The curvature of the energy in N for the spin-1/2 XXZ model on a graph of five sites and six bonds

The bonds ⟨ij⟩ are 1–2, 1–3, 2–3, 2–4, 3–4, 3–5. H = Σ J [Δ SᵢᶻSⱼᶻ − SᵢˣSⱼˣ − SᵢʸSⱼʸ], in the sector whose total Sᶻ is N below its maximum. With E(N) the lowest eigenvalue, is G = E(N + 1) + E(N − 1) − 2E(N) positive?
  (a) N = 2; J = 4; Δ = 0
  (b) N = 2; J = 4; Δ = 4

Bounds are rounded outwards (lower ones down, upper ones up). Percentages come from the rounded numbers as printed.

(a) Take N = 1. No off-diagonal element is positive, so by Perron–Frobenius some ground state is nonnegative and has every symmetry. Up to the site permutation (1 4), the amplitudes (with their weights) are ψ₁ on ↓↑↑↑↑ (2), ψ₂ on ↑↓↑↑↑ (1), ψ₃ on ↑↑↓↑↑ (1), ψ₄ on ↑↑↑↑↓ (1). The weight w counts the configurations that share an amplitude. H is symmetric for the squared norm Σ wψ², and ⟨H⟩ = Σ wψ(Hψ)/Σ wψ². On the amplitudes, H acts as
  (Hψ)₁ = −2ψ₂ − 2ψ₃
  (Hψ)₂ = −4ψ₁ − 2ψ₃
  (Hψ)₃ = −4ψ₁ − 2ψ₂ − 2ψ₄
  (Hψ)₄ = −2ψ₃
For any positive ψ, the lowest level is a weighted average of the entry-by-entry ratios Hψ/ψ, as the overlap of ψ with that nonnegative ground state shows. So the least ratio is a lower bound (Barta), while ⟨H⟩ is an upper bound. ψ = (26, 33, 37, 14) gives Hψ = (−140, −178, −198, −74), with ratios of about −5.38, −5.39, −5.35, −5.29. The least gives E(1) ≥ −178/33 ≥ −5.3940, and ⟨H⟩ = (−7280 − 5874 − 7326 − 1036)/(1352 + 1089 + 1369 + 196) ≤ −5.3709.

Take N = 2. The amplitudes (with their weights) are ψ₁ on ↓↓↑↑↑ (2), ψ₂ on ↓↑↓↑↑ (2), ψ₃ on ↓↑↑↓↑ (1), ψ₄ on ↓↑↑↑↓ (2), ψ₅ on ↑↓↓↑↑ (1), ψ₆ on ↑↓↑↑↓ (1), ψ₇ on ↑↑↓↑↓ (1). Now
  (Hψ)₁ = −2ψ₂ − 2ψ₃ − 2ψ₅
  (Hψ)₂ = −2ψ₁ − 2ψ₃ − 2ψ₄ − 2ψ₅
  (Hψ)₃ = −4ψ₁ − 4ψ₂
  (Hψ)₄ = −2ψ₂ − 2ψ₆ − 2ψ₇
  (Hψ)₅ = −4ψ₁ − 4ψ₂ − 2ψ₆
  (Hψ)₆ = −4ψ₄ − 2ψ₅ − 2ψ₇
  (Hψ)₇ = −4ψ₄ − 2ψ₆
ψ = (24, 28, 28, 18, 34, 23, 16) gives Hψ = (−180, −208, −208, −134, −254, −172, −118), with ratios of about −7.5, −7.43, −7.43, −7.44, −7.47, −7.48, −7.375. The least gives E(2) ≥ −15/2 = −7.5, and ⟨H⟩ = (−8640 − 11648 − 5824 − 4824 − 8636 − 3956 − 1888)/(1152 + 1568 + 784 + 648 + 1156 + 529 + 256) ≤ −7.4537.

Take N = 3. The amplitudes (with their weights) are ψ₁ on ↓↓↓↑↑ (2), ψ₂ on ↓↓↑↓↑ (1), ψ₃ on ↓↓↑↑↓ (2), ψ₄ on ↓↑↓↓↑ (1), ψ₅ on ↓↑↓↑↓ (2), ψ₆ on ↓↑↑↓↓ (1), ψ₇ on ↑↓↓↑↓ (1). Now
  (Hψ)₁ = −2ψ₂ − 2ψ₃ − 2ψ₄
  (Hψ)₂ = −4ψ₁ − 2ψ₄
  (Hψ)₃ = −2ψ₁ − 2ψ₅ − 2ψ₆ − 2ψ₇
  (Hψ)₄ = −4ψ₁ − 2ψ₂ − 2ψ₆
  (Hψ)₅ = −2ψ₃ − 2ψ₆ − 2ψ₇
  (Hψ)₆ = −4ψ₃ − 2ψ₄ − 4ψ₅
  (Hψ)₇ = −4ψ₃ − 4ψ₅
ψ = (18, 16, 28, 23, 24, 34, 28) gives Hψ = (−134, −118, −208, −172, −180, −254, −208), with ratios of about −7.44, −7.375, −7.43, −7.48, −7.5, −7.47, −7.43. The least gives E(3) ≥ −15/2 = −7.5, and ⟨H⟩ = (−4824 − 1888 − 11648 − 3956 − 8640 − 8636 − 5824)/(648 + 256 + 1568 + 529 + 1152 + 1156 + 784) ≤ −7.4537.

Hence G ≥ −7.5 − 5.394 − 2·(−7.4537) = 2.0134 and G ≤ −7.4537 − 5.3709 − 2·(−7.5) = 2.1754, a range of 7.8% of the uncertified numerical value 2.083. So G > 0, and at any chemical potential μ strictly between −2.0597 and −0.0463, E − μN is lower at N = 2 than at 1 or 3.

(b) Take N = 1. Up to the site permutation (1 4), the amplitudes (with their weights) are ψ₁ on ↓↑↑↑↑ (2), ψ₂ on ↑↓↑↑↑ (1), ψ₃ on ↑↑↓↑↑ (1), ψ₄ on ↑↑↑↑↓ (1). Now
  (Hψ)₁ = 8ψ₁ − 2ψ₂ − 2ψ₃
  (Hψ)₂ = −4ψ₁ − 2ψ₃
  (Hψ)₃ = −4ψ₁ − 2ψ₂ − 8ψ₃ − 2ψ₄
  (Hψ)₄ = −2ψ₃ + 16ψ₄
ψ = (6, 11, 38, 3) gives Hψ = (−50, −100, −356, −28), with ratios of about −8.33, −9.09, −9.37, −9.33. The least gives E(1) ≥ −178/19 ≥ −9.3685, and ⟨H⟩ = (−600 − 1100 − 13528 − 84)/(72 + 121 + 1444 + 9) = −7656/823 ≤ −9.3025.

Take N = 2. The amplitudes (with their weights) are ψ₁ on ↓↓↑↑↑ (2), ψ₂ on ↓↑↓↑↑ (2), ψ₃ on ↓↑↑↓↑ (1), ψ₄ on ↓↑↑↑↓ (2), ψ₅ on ↑↓↓↑↑ (1), ψ₆ on ↑↓↑↑↓ (1), ψ₇ on ↑↑↓↑↓ (1). Now
  (Hψ)₁ = −2ψ₂ − 2ψ₃ − 2ψ₅
  (Hψ)₂ = −2ψ₁ − 8ψ₂ − 2ψ₃ − 2ψ₄ − 2ψ₅
  (Hψ)₃ = −4ψ₁ − 4ψ₂ − 8ψ₃
  (Hψ)₄ = −2ψ₂ − 2ψ₆ − 2ψ₇
  (Hψ)₅ = −4ψ₁ − 4ψ₂ − 16ψ₅ − 2ψ₆
  (Hψ)₆ = −4ψ₄ − 2ψ₅ − 8ψ₆ − 2ψ₇
  (Hψ)₇ = −4ψ₄ − 2ψ₆
ψ = (4, 7, 5, 2, 24, 6, 2) gives Hψ = (−72, −126, −84, −30, −440, −108, −20), with ratios of about −18, −18, −16.8, −15, −18.33, −18, −10. The least gives E(2) ≥ −55/3 ≥ −18.3334, and ⟨H⟩ = (−576 − 1764 − 420 − 120 − 10560 − 648 − 40)/(32 + 98 + 25 + 8 + 576 + 36 + 4) ≤ −18.1360.

Take N = 3. The amplitudes (with their weights) are ψ₁ on ↓↓↓↑↑ (2), ψ₂ on ↓↓↑↓↑ (1), ψ₃ on ↓↓↑↑↓ (2), ψ₄ on ↓↑↓↓↑ (1), ψ₅ on ↓↑↓↑↓ (2), ψ₆ on ↓↑↑↓↓ (1), ψ₇ on ↑↓↓↑↓ (1). Now
  (Hψ)₁ = −2ψ₂ − 2ψ₃ − 2ψ₄
  (Hψ)₂ = −4ψ₁ − 2ψ₄
  (Hψ)₃ = −2ψ₁ − 8ψ₃ − 2ψ₅ − 2ψ₆ − 2ψ₇
  (Hψ)₄ = −4ψ₁ − 2ψ₂ − 8ψ₄ − 2ψ₆
  (Hψ)₅ = −2ψ₃ − 2ψ₆ − 2ψ₇
  (Hψ)₆ = −4ψ₃ − 2ψ₄ − 4ψ₅ − 16ψ₆
  (Hψ)₇ = −4ψ₃ − 4ψ₅ − 8ψ₇
ψ = (2, 2, 7, 6, 4, 24, 5) gives Hψ = (−30, −20, −126, −108, −72, −440, −84), with ratios of about −15, −10, −18, −18, −18, −18.33, −16.8. The least gives E(3) ≥ −55/3 ≥ −18.3334, and ⟨H⟩ = (−120 − 40 − 1764 − 648 − 576 − 10560 − 420)/(8 + 4 + 98 + 36 + 32 + 576 + 25) ≤ −18.1360.

Hence G ≥ −18.3334 − 9.3685 − 2·(−18.136) = 8.5701 and G ≤ −18.136 − 9.3025 − 2·(−18.3334) = 9.2283, a range of 7.4% of the numerical value 8.873. So G > 0, and at any chemical potential μ strictly between −8.7675 and −0.1974, E − μN is lower at N = 2 than at 1 or 3.